A sum of squares for a Heisenberg magnet on a graph of nine sites and ten bonds

Site i has spin sᵢ and spin vector Sᵢ (ħ = 1). Enclose the lowest eigenvalue E₀ of
  H = 3S₁·S₂ + 4S₁·S₃ + 4S₂·S₄ + S₃·S₅ + 4S₃·S₆ + S₄·S₅ + 4S₄·S₇ + 4S₆·S₈ + 4S₇·S₉ + 3S₈·S₉, with all spins 1/2

Bounds are rounded outwards (lower ones down, upper ones up). Percentages come from the rounded numbers as printed.

The aim is to write the energy as a constant plus squares A†A, whose means cannot be negative. Write [i j] for 4Sᵢ·Sⱼ. For spins ½, [i j]² = 3 − 2[i j] and [i j][j k] + [j k][i j] = 2[i k]. H is unchanged by the site permutation (1 2)(3 4)(6 7)(8 9). Average the ground state over the group that this generates, and write ≃ between operators that then have equal means. Let K = 4H ≃ 3[1 2] + 8[1 3] + 2[3 5] + 8[3 6] + 8[6 8] + 3[8 9], and take
  A₁ = 11 + 3[6 8] + 2[8 9]
    A₁² = 160 + 48[6 8] + 36[8 9] + 12[6 9]
  A₂ = 9 − [1 4] + 2[2 4] + [4 5] + 2[4 7]
    A₂² = 111 − 20[1 4] + 28[2 4] + 16[4 5] + 28[4 7] − 4[1 2] − 2[1 5] − 4[1 7] + 4[2 5] + 8[2 7] + 4[5 7] ≃ 111 − 20[1 4] + 28[1 3] + 16[3 5] + 28[3 6] − 4[1 2] + 2[1 5] − 4[1 7] + 8[1 6] + 4[5 6]
  A₃ = [1 5] + [2 5] + [4 5] + 2[5 7]
    A₃² = 21 − 2[1 5] + 2[1 2] + 2[1 4] + 4[1 7] − 2[2 5] + 2[2 4] + 4[2 7] − 2[4 5] + 4[4 7] − 8[5 7] ≃ 21 − 4[1 5] + 2[1 2] + 2[1 4] + 4[1 7] + 2[1 3] + 4[1 6] − 2[3 5] + 4[3 6] − 8[5 6]
  A₄ = 9 + 2[1 2] + 3[1 3] + [2 3]
    A₄² = 123 + 34[1 2] + 40[1 3] + 28[2 3] ≃ 123 + 34[1 2] + 40[1 3] + 28[1 4]
  A₅ = 4 + [3 6] + [6 8]
    A₅² = 22 + 6[3 6] + 6[6 8] + 2[3 8]
Let W = 5A₁² + 8A₂² + 4A₃² + 6A₄² + 40A₅², and compare it with the energy term by term:
operator | coefficient in W | in 60K
[1 2] | 8·(−4) + 4·2 + 6·34 = 180 | 180
[1 3] | 8·28 + 4·2 + 6·40 = 472 | 480
[3 5] | 8·16 + 4·(−2) = 120 | 120
[3 6] | 8·28 + 4·4 + 40·6 = 480 | 480
[6 8] | 5·48 + 40·6 = 480 | 480
[8 9] | 5·36 = 180 | 180
[6 9] | 5·12 = 60 | 0
[1 4] | 8·(−20) + 4·2 + 6·28 = 16 | 0
[1 5] | 8·2 + 4·(−4) = 0 | 0
[1 7] | 8·(−4) + 4·4 = −16 | 0
[1 6] | 8·8 + 4·4 = 80 | 0
[5 6] | 8·4 + 4·(−8) = 0 | 0
[3 8] | 40·2 = 80 | 0
1 | 5·160 + 8·111 + 4·21 + 6·123 + 40·22 = 3390 | 0
So 60K ≃ W − 3390 + 8[1 3] − 60[6 9] − 16[1 4] + 16[1 7] − 80[1 6] − 80[3 8]. As ⟨W⟩ ≥ 0 and each bracket is −3 or 1, 4E₀ ≥ (−3390 − 24 − 60 − 16 − 48 − 80 − 80)/60 = −1849/30 ≥ −61.6334.

For an upper bound, take 3a + 5b − 2c − 2d, where a = (1,2)(3,6)(4,7)(8,9), b = (1,3)(2,4)(6,8)(7,9), c = (1,3)(2,9)(4,7)(6,8), d = (1,8)(2,4)(3,6)(7,9) are products of singlets (↑↓ − ↓↑)/√2, with the free spin up. Between two of them, Sᵢ·Sⱼ is −3/4 or 3/4 times the overlap if their bonds link i to j in an odd or even number of steps, and otherwise 0. So
  ⟨a|H|a⟩ = (3/4)(−3 − 4 − 4 − 3) = −21/2
  ⟨a|b⟩ = 1/8, ⟨a|H|b⟩ = (3/32)(−3 − 4 − 4 − 4 − 4 − 4 − 4 − 3) = −45/16
  ⟨a|c⟩ = −1/4, ⟨a|H|c⟩ = (−3/16)(−3 − 4 − 4 − 4 − 4 − 3) = 33/8
  ⟨a|d⟩ = −1/4, ⟨a|H|d⟩ = (−3/16)(−3 − 4 − 4 − 4 − 4 − 3) = 33/8
  ⟨b|H|b⟩ = (3/4)(−4 − 4 − 4 − 4) = −12
  ⟨b|c⟩ = −1/2, ⟨b|H|c⟩ = (−3/8)(−4 − 4 − 4 − 4 − 4) = 15/2
  ⟨b|d⟩ = −1/2, ⟨b|H|d⟩ = (−3/8)(−4 − 4 − 4 − 4 − 4) = 15/2
  ⟨c|H|c⟩ = (3/4)(−4 − 4 − 4) = −9
  ⟨c|d⟩ = 1/4, ⟨c|H|d⟩ = (3/16)(−4 − 4 − 4 − 4 − 4 − 4) = −9/2
  ⟨d|H|d⟩ = (3/4)(−4 − 4 − 4) = −9
and ⟨H⟩ = [9·(−21/2) + 30·(−45/16) − 12·(33/8) − 12·(33/8) + 25·(−12) − 20·(15/2) − 20·(15/2) + 4·(−9) + 8·(−9/2) + 4·(−9)]/[9 + 30·(1/8) − 12·(−1/4) − 12·(−1/4) + 25 − 20·(−1/2) − 20·(−1/2) + 4 + 8·(1/4) + 4] = −7887/590 ≤ −13.3677.

Hence −15.4084 ≤ E₀ ≤ −13.3677, a gap of 15% of the trial energy's depth below the spectrum's mean (at 0). Numerically (uncertified) E₀ ≈ −13.8630, so the lower bound has 76% of the slack.